Which solvable potential comes closest to the arctan-regularized Coulomb potential?

In the continuum in three dimensions, H = −½∇² + V(r) in atomic units, with V(r) = −arctan(r)/r. With n radial nodes, bound the levels (n = 1, ℓ = 2), (n = 2, ℓ = 1), (n = 3, ℓ = 0) and (n = 2, ℓ = 3) by pointwise comparison with solvable potentials. Errors, in brackets, are relative to the binding energy.

Bounds are rounded outwards (lower ones down, upper ones up). Errors and the gap come from the printed numbers.

Let U be V plus the centrifugal term. If U − W ≥ c everywhere, min–max puts each level above c plus W's level, and U − W ≤ c puts it below. Each c is proved in interval arithmetic, for rounded parameters. Only some of the forms tried are listed. On each side the last is the best, leaving aside any that barely improves on a simpler one. Errors are measured from the middle of the node count's interval.

For n = 1, ℓ = 2, U = −arctan(r)/r + 3/r², and a validated node count gives −0.0647100 < E < −0.0647099.
- The Coulomb form, W = ½[s(s − 1)/r² − b/r], has the level ½[−b²/(2n + 2s)²]. With s = 3 and b = 2.79: W = 3/r² − 1.395/r and U − W ≥ −0.00775, tightest at r ≈ 11. Adding ½[−(2.79/8)²] ≈ −0.06081 gives E ≥ −0.0686 (6.0%).
- The Pöschl–Teller form, W = ½[α²s(s − 1)/sinh²(αr) − α²b(b + 1) sech²(αr)], has the level ½[−α²(b − s − 2n)²] if b > s + 2n. With α = 0.099, s = 2.04 and b = 5.49: W = 0.0103969008/sinh²(0.099r) − 0.17460530505 sech²(0.099r) and U − W ≥ −0.05758, tightest at r ≈ 4.3 and 17. Adding ½[−(0.099·1.45)²] ≈ −0.01030 gives E ≥ −0.0679 (4.9%).
- From below, the search found no gain from moving s away from 3 in the Coulomb form.
- Pöschl–Teller, with α = 0.047, s = 3 and b = 11.4: W = 0.006627/sinh²(0.047r) − 0.15613212 sech²(0.047r) and U − W ≤ 0.00062, tightest at r ≈ 16 and ∞. Adding ½[−(0.047·6.4)²] ≈ −0.04524 gives E ≤ −0.0446 (31%).
- Kratzer, with s = 3.37 and b = 3.14: W = 3.99345/r² − 1.57/r and U − W ≤ 0, tightest at r = ∞. Adding ½[−(3.14/8.74)²] ≈ −0.064537 gives E ≤ −0.06453 (0.28%).
- The trigonometric Rosen–Morse form, W = ½[s(s − 1)α²/sin²(αr) − bα cot(αr)], has the level ½[−b²/(2n + 2s)² + α²(n + s)²] inside a wall at π/α. With α = 0.0069, s = 3.35 and b = 3.11: W = 0.0001874048625/sin²(0.0069r) − 0.0107295 cot(0.0069r) and U − W ≤ −0.0011892, tightest at r ≈ 19. Adding ½[0.030015² − (3.11/8.7)²] ≈ −0.0634424 gives E ≤ −0.064631 (0.12%).
The gap is 5.1%. This is how far the two best curves lie from U:
r | 3.7 | 7.3 | 16 | 21 | 27
probability inside r | 2% | 15% | 48% | 84% | 98%
Pöschl–Teller, below | 0.00253 | 0.00837 | 0.00019 | 0.00177 | 0.00799
trigonometric Rosen–Morse, above | 0.00028 | 0.00014 | 0.00001 | 2×10⁻⁶ | 0.00004

For n = 2, ℓ = 1, U = −arctan(r)/r + 1/r², and a validated node count gives −0.060144 < E < −0.060143.
- Pöschl–Teller, with α = 0.12, s = 1.34 and b = 6.14: W = 0.00328032/sinh²(0.12r) − 0.31564512 sech²(0.12r) and U − W ≥ −0.06509, tightest at r ≈ 2.3 and 17. Adding ½[−(0.12·0.8)²] ≈ −0.00461 gives E ≥ −0.0697 (16%).
- Coulomb, with s = 2 and b = 2.79: W = 1/r² − 1.395/r and U − W ≥ −0.00775, tightest at r ≈ 11. Adding ½[−(2.79/8)²] ≈ −0.06081 gives E ≥ −0.0686 (14%).
- Pöschl–Teller, with α = 0.038, s = 2 and b = 12.9: W = 0.001444/sinh²(0.038r) − 0.12946182 sech²(0.038r) and U − W ≤ 0.00065, tightest at r ≈ 20 and ∞. Adding ½[−(0.038·6.9)²] ≈ −0.03437 gives E ≤ −0.0337 (44%).
- Kratzer, with s = 2.54 and b = 3.13: W = 1.9558/r² − 1.565/r and U − W ≤ 0.000106, tightest at r ≈ 4.5. Adding ½[−(3.13/9.08)²] ≈ −0.059414 gives E ≤ −0.05930 (1.4%).
- Trigonometric Rosen–Morse, with α = 0.012, s = 2.5 and b = 3.06: W = 0.00027/sin²(0.012r) − 0.01836 cot(0.012r) and U − W ≤ −0.003294, tightest at r ≈ 19. Adding ½[0.054² − (3.06/9)²] ≈ −0.056342 gives E ≤ −0.05963 (0.85%).

For n = 3, ℓ = 0, U = −arctan(r)/r, and a validated node count gives −0.05309 < E < −0.05308.
- Pöschl–Teller, with α = 0.15, s = 0.81 and b = 7.18: W = −0.001731375/sinh²(0.15r) − 0.6607395 sech²(0.15r) and U − W ≥ −0.07304, tightest at r ≈ 0.83 and 17. Adding ½[−(0.15·0.37)²] ≈ −0.00154 gives E ≥ −0.0746 (41%).
- Coulomb, with s = 1 and b = 2.79: W = −1.395/r and U − W ≥ −0.00775, tightest at r ≈ 11. Adding ½[−(2.79/8)²] ≈ −0.06081 gives E ≥ −0.0686 (29%).
- Pöschl–Teller, with α = 0.029, s = 1 and b = 14.9: W = −0.099620655 sech²(0.029r) and U − W ≤ 0.0002, tightest at r ≈ 26 and ∞. Adding ½[−(0.029·7.9)²] ≈ −0.02624 gives E ≤ −0.0260 (51%).
- Kratzer, with s = 1.97 and b = 3.13: W = 0.95545/r² − 1.565/r and U − W ≤ 0.00013, tightest at r ≈ 4.5. Adding ½[−(3.13/9.94)²] ≈ −0.04958 gives E ≤ −0.0494 (6.9%).
- Trigonometric Rosen–Morse, with α = 0.017, s = 1.82 and b = 2.93: W = 0.0002156518/sin²(0.017r) − 0.024905 cot(0.017r) and U − W ≤ −0.00746, tightest at r ≈ 1.8 and 24. Adding ½[0.08194² − (2.93/9.64)²] ≈ −0.04283 gives E ≤ −0.0502 (5.4%).

For n = 2, ℓ = 3, U = −arctan(r)/r + 6/r², and a validated node count gives −0.0313476 < E < −0.0313475.
- Pöschl–Teller, with α = 0.05, s = 2.35 and b = 8.26: W = 0.003965625/sinh²(0.05r) − 0.0956095 sech²(0.05r) and U − W ≥ −0.0288, tightest at r ≈ 7.8 and 35. Adding ½[−(0.05·1.91)²] ≈ −0.00456 gives E ≥ −0.0334 (6.5%).
- Coulomb, with s = 4 and b = 2.98: W = 6/r² − 1.49/r and U − W ≥ −0.00164, tightest at r ≈ 25. Adding ½[−(2.98/12)²] ≈ −0.03083 gives E ≥ −0.0325 (3.7%).
- Pöschl–Teller, with α = 0.021, s = 4 and b = 17.5: W = 0.002646/sinh²(0.021r) − 0.071386875 sech²(0.021r) and U − W ≤ 0.00021, tightest at r ≈ 37 and ∞. Adding ½[−(0.021·9.5)²] ≈ −0.01990 gives E ≤ −0.0196 (37%).
- Kratzer, with s = 4.28 and b = 3.14: W = 7.0192/r² − 1.57/r and U − W ≤ 0, tightest at r = ∞. Adding ½[−(3.14/12.56)²] ≈ −0.0312500 gives E ≤ −0.031250 (0.31%).
- Trigonometric Rosen–Morse, with α = 0.0015, s = 4.27 and b = 3.13: W = 0.0000157082625/sin²(0.0015r) − 0.0023475 cot(0.0015r) and U − W ≤ −0.0001663, tightest at r ≈ 67. Adding ½[0.009405² − (3.13/12.54)²] ≈ −0.0311062 gives E ≤ −0.031272 (0.24%).

By these comparisons, the step from (n = 1, ℓ = 2) up to (n = 2, ℓ = 1) is between −0.004 and 0.009, which leaves their order open.